Order of two Bloch levels at k = (1/2, 1/2, 1/2) in a body-centred tetragonal lattice with space group I422

A particle in the infinite continuum has H = −∇² + V, with

V = 0.2 C₁ − 0.2 C₂ − 0.1 C₃
C₁ = cos x cos z + cos y cos z
C₂ = cos 2z
C₃ = sin 2x sin y sin z − sin x sin 2y sin z

The coordinates are the phases bᵢ·r of the conventional cell's reciprocal basis, so ∇² = ∂x² + ∂y² + 0.75∂z², with energies in units of ħ²b₁²/2m. Reciprocal vectors G = (h, j, l) have integer entries with h + j + l even, and |G|² = h² + j² + 0.75l².

At Bloch vectors ±k, with k = (1/2, 1/2, 1/2), sector A is even under (x, y, z) → (−y, −x, −z), and odd under (−x, y, −z). Sector B is even under (−x, y, −z), and odd under (−y, x, z). Bound their lowest levels, E_A and E_B, and Δ = E_B − E_A.

Bounds are rounded outwards (lower ones down, upper ones up), and each term in a sum's upper bound is rounded up. Percentages, and bounds on Δ for this V, come from the printed numbers.

Term by term V ≥ −(0.2×2 + 0.2×1 + 0.1×2) = −0.8, and subdividing the cell proves V ≥ v = −0.601.

Sector A has symmetrized waves of kinetic energy 0.6875, 2.1875, 2.6875, …, of which eleven are needed.

function | kinetic energy t | mean square
f₁ = sin(x/2) sin(y/2) cos(z/2) | 0.6875 | 1/8
f₂ = sin(x/2) sin(y/2) cos(3z/2) | 2.1875 | 1/8
f₃ = sin(3x/2) sin(y/2) cos(z/2) + sin(x/2) sin(3y/2) cos(z/2) | 2.6875 | 1/4
f₄ = cos(3x/2) cos(y/2) sin(z/2) − cos(x/2) cos(3y/2) sin(z/2) | 2.6875 | 1/4
f₅ = sin(3x/2) sin(y/2) cos(3z/2) + sin(x/2) sin(3y/2) cos(3z/2) | 4.1875 | 1/4
f₆ = cos(3x/2) cos(y/2) sin(3z/2) − cos(x/2) cos(3y/2) sin(3z/2) | 4.1875 | 1/4
f₇ = sin(x/2) sin(y/2) cos(5z/2) | 5.1875 | 1/8
f₈ = cos(5x/2) cos(y/2) sin(z/2) − cos(x/2) cos(5y/2) sin(z/2) | 6.6875 | 1/4
f₉ = cos(5x/2) cos(y/2) sin(3z/2) − cos(x/2) cos(5y/2) sin(3z/2) | 8.1875 | 1/4
f₁₀ = cos(5x/2) cos(3y/2) sin(z/2) − cos(3x/2) cos(5y/2) sin(z/2) | 8.6875 | 1/4
f₁₁ = cos(5x/2) cos(3y/2) sin(3z/2) − cos(3x/2) cos(5y/2) sin(3z/2) | 10.1875 | 1/4

C₁f₁ = −(1/2) f₁ − (1/2) f₂ + (1/4) f₃ + (1/4) f₅
C₂f₁ = (1/2) f₂ + (1/2) f₇
C₃f₁ = (1/8) f₄ + (1/8) f₆ − (1/8) f₈ − (1/8) f₉ + (1/8) f₁₀ + (1/8) f₁₁
Vf₁ = −0.1 f₁ − 0.2 f₂ + 0.05 f₃ − 0.0125 f₄ + 0.05 f₅ − 0.0125 f₆ − 0.1 f₇ + 0.0125 f₈ + 0.0125 f₉ − 0.0125 f₁₀ − 0.0125 f₁₁

So f₁ has energy θ = 0.6875 − 0.1 = 0.5875, and squared couplings (after normalization) w₂ = 0.2² = 0.04, w₃ = 0.05²×2 = 0.005, w₄ = 0.0125²×2 = 0.0003125, w₅ = 0.05²×2 = 0.005, w₆ = 0.0125²×2 = 0.0003125, w₇ = 0.1² = 0.01, w₈ = 0.0125²×2 = 0.0003125, w₉ = 0.0125²×2 = 0.0003125, w₁₀ = 0.0125²×2 = 0.0003125 and w₁₁ = 0.0125²×2 = 0.0003125. W = V − v is nonnegative with mean 0.501 in f₁, so Cauchy–Schwarz gives W ≥ |Wf₁⟩⟨Wf₁|/⟨f₁, Wf₁⟩ (Aronszajn). This rank-one term lifts the lowest level of −∇² + v from 0.0865 to at least E, for any E between that and the next level, 1.5865, at which Σ w/(t + v − E) ≤ 0.501²/(E − 0.0865) − 0.501. At E = 0.544 the left side is 0.04/1.0425 + 0.0053125/1.5425 + 0.0053125/3.0425 + 0.01/4.0425 + 0.0003125/5.5425 + 0.0003125/7.0425 + 0.0003125/7.5425 + 0.0003125/9.0425 ≤ 0.0384 + 0.0035 + 0.0018 + 0.0025 + 0.0001 + 0.0001 + 0.0001 + 0.0001 = 0.0466 and the right is at least 0.0476, so E_A ≥ 0.544. V averages 0 in f₂, so f₁ + u f₂ has energy (0.5875 − 0.4 u + 2.1875 u²)/(1 + u²), and u = 0.12 gives E_A ≤ 0.563.

Sector B starts at t = 0.6875, 2.1875, 2.6875, …, of which eleven are needed.

function | t | mean square
g₁ = sin(x/2) sin(y/2) sin(z/2) | 0.6875 | 1/8
g₂ = sin(x/2) sin(y/2) sin(3z/2) | 2.1875 | 1/8
g₃ = cos(3x/2) cos(y/2) cos(z/2) − cos(x/2) cos(3y/2) cos(z/2) | 2.6875 | 1/4
g₄ = sin(3x/2) sin(y/2) sin(z/2) + sin(x/2) sin(3y/2) sin(z/2) | 2.6875 | 1/4
g₅ = cos(3x/2) cos(y/2) cos(3z/2) − cos(x/2) cos(3y/2) cos(3z/2) | 4.1875 | 1/4
g₆ = sin(3x/2) sin(y/2) sin(3z/2) + sin(x/2) sin(3y/2) sin(3z/2) | 4.1875 | 1/4
g₇ = sin(x/2) sin(y/2) sin(5z/2) | 5.1875 | 1/8
g₈ = cos(5x/2) cos(y/2) cos(z/2) − cos(x/2) cos(5y/2) cos(z/2) | 6.6875 | 1/4
g₉ = cos(5x/2) cos(y/2) cos(3z/2) − cos(x/2) cos(5y/2) cos(3z/2) | 8.1875 | 1/4
g₁₀ = cos(5x/2) cos(3y/2) cos(z/2) − cos(3x/2) cos(5y/2) cos(z/2) | 8.6875 | 1/4
g₁₁ = cos(5x/2) cos(3y/2) cos(3z/2) − cos(3x/2) cos(5y/2) cos(3z/2) | 10.1875 | 1/4

C₁g₁ = (1/2) g₁ − (1/2) g₂ − (1/4) g₄ + (1/4) g₆
C₂g₁ = −(1/2) g₂ + (1/2) g₇
C₃g₁ = (1/8) g₃ − (1/8) g₅ − (1/8) g₈ + (1/8) g₉ + (1/8) g₁₀ − (1/8) g₁₁
Vg₁ = 0.1 g₁ − 0.0125 g₃ − 0.05 g₄ + 0.0125 g₅ + 0.05 g₆ − 0.1 g₇ + 0.0125 g₈ − 0.0125 g₉ − 0.0125 g₁₀ + 0.0125 g₁₁

Here θ = 0.6875 + 0.1 = 0.7875, and w₃ = 0.0125²×2 = 0.0003125, w₄ = 0.05²×2 = 0.005, w₅ = 0.0125²×2 = 0.0003125, w₆ = 0.05²×2 = 0.005, w₇ = 0.1² = 0.01, w₈ = 0.0125²×2 = 0.0003125, w₉ = 0.0125²×2 = 0.0003125, w₁₀ = 0.0125²×2 = 0.0003125 and w₁₁ = 0.0125²×2 = 0.0003125. Now W has mean 0.701, and E = 0.7788 lies between 0.0865 and 1.5865. The sum is 0.0053125/1.3077 + 0.0053125/2.8077 + 0.01/3.8077 + 0.0003125/5.3077 + 0.0003125/6.8077 + 0.0003125/7.3077 + 0.0003125/8.8077 ≤ 0.00407 + 0.00190 + 0.00263 + 0.00006 + 0.00005 + 0.00005 + 0.00004 = 0.00880, against 0.701²/0.6923 − 0.701 ≥ 0.0088, so E_B ≥ 0.7788. V averages 0.05 in g₄, so g₁ + u g₄ has energy (0.7875 − 0.2 u + 5.475 u²)/(1 + 2 u²), and u = 0.026 gives E_B ≤ 0.7850.

So far 0.2158 ≤ Δ ≤ 0.241, which already puts A lower. Now let P project on a sector's n functions of least kinetic energy, listed above or not. Ritz's upper bound ignores the rest. Schur's lower bound keeps the couplings to them, but lowers V to −0.601 among them. Aronszajn's lowers W = V + 0.601 ≥ 0 to WP(PWP)⁻¹PW, and also bounds the second level, which Temple's inequality needs.

sector | n | Ritz (upper) | Schur | Aronszajn | Temple | (upper − best lower)/splitting | time
A | 1 | 0.588 | 0.541 | 0.545 | 0.531 | 19% | 5 ms
A | 4 | 0.5598 | 0.5545 | 0.5546 | 0.5476 | 2.3% | 5 ms
A | 9 | 0.55537 | 0.55515 | 0.55515 | 0.55446 | 0.098% | 6 ms
A | 21 | 0.5551780 | 0.5551746 | 0.5551746 | 0.5551553 | 0.0015% | 8 ms
B | 1 | 0.7875 | 0.7787 | 0.7788 | 0.7601 | 3.9% | 5 ms
B | 4 | 0.7848 | 0.7799 | 0.7800 | 0.7726 | 2.1% | 5 ms
B | 9 | 0.78080 | 0.78060 | 0.78060 | 0.77985 | 0.089% | 6 ms
B | 21 | 0.7806263 | 0.7806240 | 0.7806240 | 0.7806088 | 0.0010% | 7 ms

Hence 0.2254460 ≤ Δ ≤ 0.2254517, and A is lower. Among all the levels at this k (uncertified), E_A is band 1 and E_B is band 4.

First-order perturbation theory gives Δ = 0.2. Second order gives 0.5875 − 0.04/1.5 − 0.0053125/2 − 0.0053125/3.5 − 0.01/4.5 − 0.0003125/6 − 0.0003125/7.5 − 0.0003125/8 − 0.0003125/9.5 ≈ 0.55427 for A, which is provably too low, by about 0.40% of |Δ|. For B it gives 0.7875 − 0.0053125/2 − 0.0053125/3.5 − 0.01/4.5 − 0.0003125/6 − 0.0003125/7.5 − 0.0003125/8 − 0.0003125/9.5 ≈ 0.78094, which is provably too high, by about 0.14% of |Δ|.

With λV in place of V, the two unrounded second-order sums predict Δ ≈ 0.2 λ + 0.02667 λ².

λ | predicted | certified Δ
−1 | −0.173 | [−0.173, −0.172]
0.25 | 0.0517 | [0.0516, 0.0517]
0.5 | 0.107 | [0.106, 0.107]
1 | 0.227 | [0.225, 0.226]
2 | 0.507 | [0.494, 0.495]
4 | 1.23 | [1.11, 1.12]